7 repelling beads joined by 10 springs

Classical beads a to g move in three dimensions. Each of the springs ab, bc, cd, ce, cg, de, df, ef, eg, fg has the energy r²/2, and each of the 21 pairs of beads adds 1/r, r being their distance. Springs can cross. Enclose the lowest energy E₀.

Bounds are rounded outwards (lower ones down, upper ones up), the best c down, and energies in other dimensions up. Gaps come from the printed bounds.

For any w > 0, 1/r ≥ m(w) − wr²/2 with m = (3/2)w^(1/3), and equality at w = 1/r³. Giving each pair a weight w leaves Σ m(w) plus a quadratic form in the positions, with the matrix Ω = L − L(w), where L is the springs' graph Laplacian and L(w) that of the weights. So Ω ⪰ 0 proves E₀ ≥ Σ m(w).

Equal weights. The degrees are 1, 2, 4, 3, 4, 3, 3, and det(λ − L) = λ(λ − 3)(λ − 5)(λ⁴ − 12λ³ + 47λ² − 66λ + 21). Its lowest nonzero root, 0.44239, must cover the eigenvalue 7w of L(w), so w = 0.06319 (rounded down) and E₀ ≥ 12.54.

Paths. There are 10, 6, 4, 1 pairs at graph distances D = 1, 2, 3, 4. Try w = c/D³. By Cauchy–Schwarz a pair's r² is at most D times the sum of r² along a shortest path, so it loads each spring there by c/D², shared equally among such paths. The loads, divided by c, are
bc: 1 + 4/4 + 4/9 + 1/16 = 2.5069
ab: 1 + 1/4 + 3/9 + 1/16 = 1.6458
cd cg: 1 + (5/3)/4 + (4/3)/9 + (1/3)/16 = 1.5856
ce: 1 + (4/3)/4 + (4/3)/9 + (1/3)/16 = 1.5023
df fg: 1 + (2/3)/4 + (1/3)/9 + (1/3)/16 = 1.2245
ef: 1 + (1/3)/4 + (1/3)/9 + (1/3)/16 = 1.1412
de eg: 1 + (1/3)/4 = 1.0833
Loads up to 1 keep Ω ⪰ 0, so c ≈ 0.3989. The unrounded c gives m ≈ 1.1042, 0.5521, 0.3681, 0.2760 and E₀ ≥ 16.10. Testing Ω directly allows c = 0.519, for 17.57.

Free weights. E is convex in the Gram matrix of the beads, so its minimum in 6 dimensions is easy to find, and its unrounded distances give the best w, here rounded down.
pairs | D | r | w | m
ab | 1 | 1.162 | 0.638 | 1.2913
bc | 1 | 1.449 | 0.328 | 1.0345
cd cg | 1 | 1.229 | 0.538 | 1.2200
ce | 1 | 1.104 | 0.742 | 1.3580
de eg | 1 | 0.976 | 1.07 | 1.5342
df fg | 1 | 1.112 | 0.727 | 1.3488
ef | 1 | 1.009 | 0.974 | 1.4869
ac | 2 | 2.610 | 0.0562 | 0.5746
bd bg | 2 | 2.524 | 0.0621 | 0.5940
be | 2 | 2.500 | 0.064 | 0.6000
cf | 2 | 1.779 | 0.177 | 0.8422
dg | 2 | 1.516 | 0.287 | 0.9894
ad ag | 3 | 3.647 | 0.0206 | 0.4112
ae | 3 | 3.649 | 0.0205 | 0.4105
bf | 3 | 3.221 | 0.0299 | 0.4656
af | 4 | 4.381 | 0.0118 | 0.3415
Ω has the diagonal 0.232, 0.816, 1.621, 0.295, 0.06, 0.353, 0.295, and exact elimination finds only the positive pivots 0.232, 0.252, 0.251, 0.01, 0.01, 0.008. So E₀ ≥ 19.610. Weights of 14 digits (<0.01 s) give 19.623979, and with the best of 150 descents in 3D,
19.623979 ≤ E₀ ≤ 19.623980.

Relative to the upper bound, the gap is 36% with equal weights, 18% with paths, 10% with the best c and under 0.0001% with free weights. The relaxed optimum spans 3 dimensions (numerically), with Σx² = 14.8, 1.15, 0.298 along its principal axes. The best energies found in 1D (22.5319) and in 2D (19.7688) obey the same bound.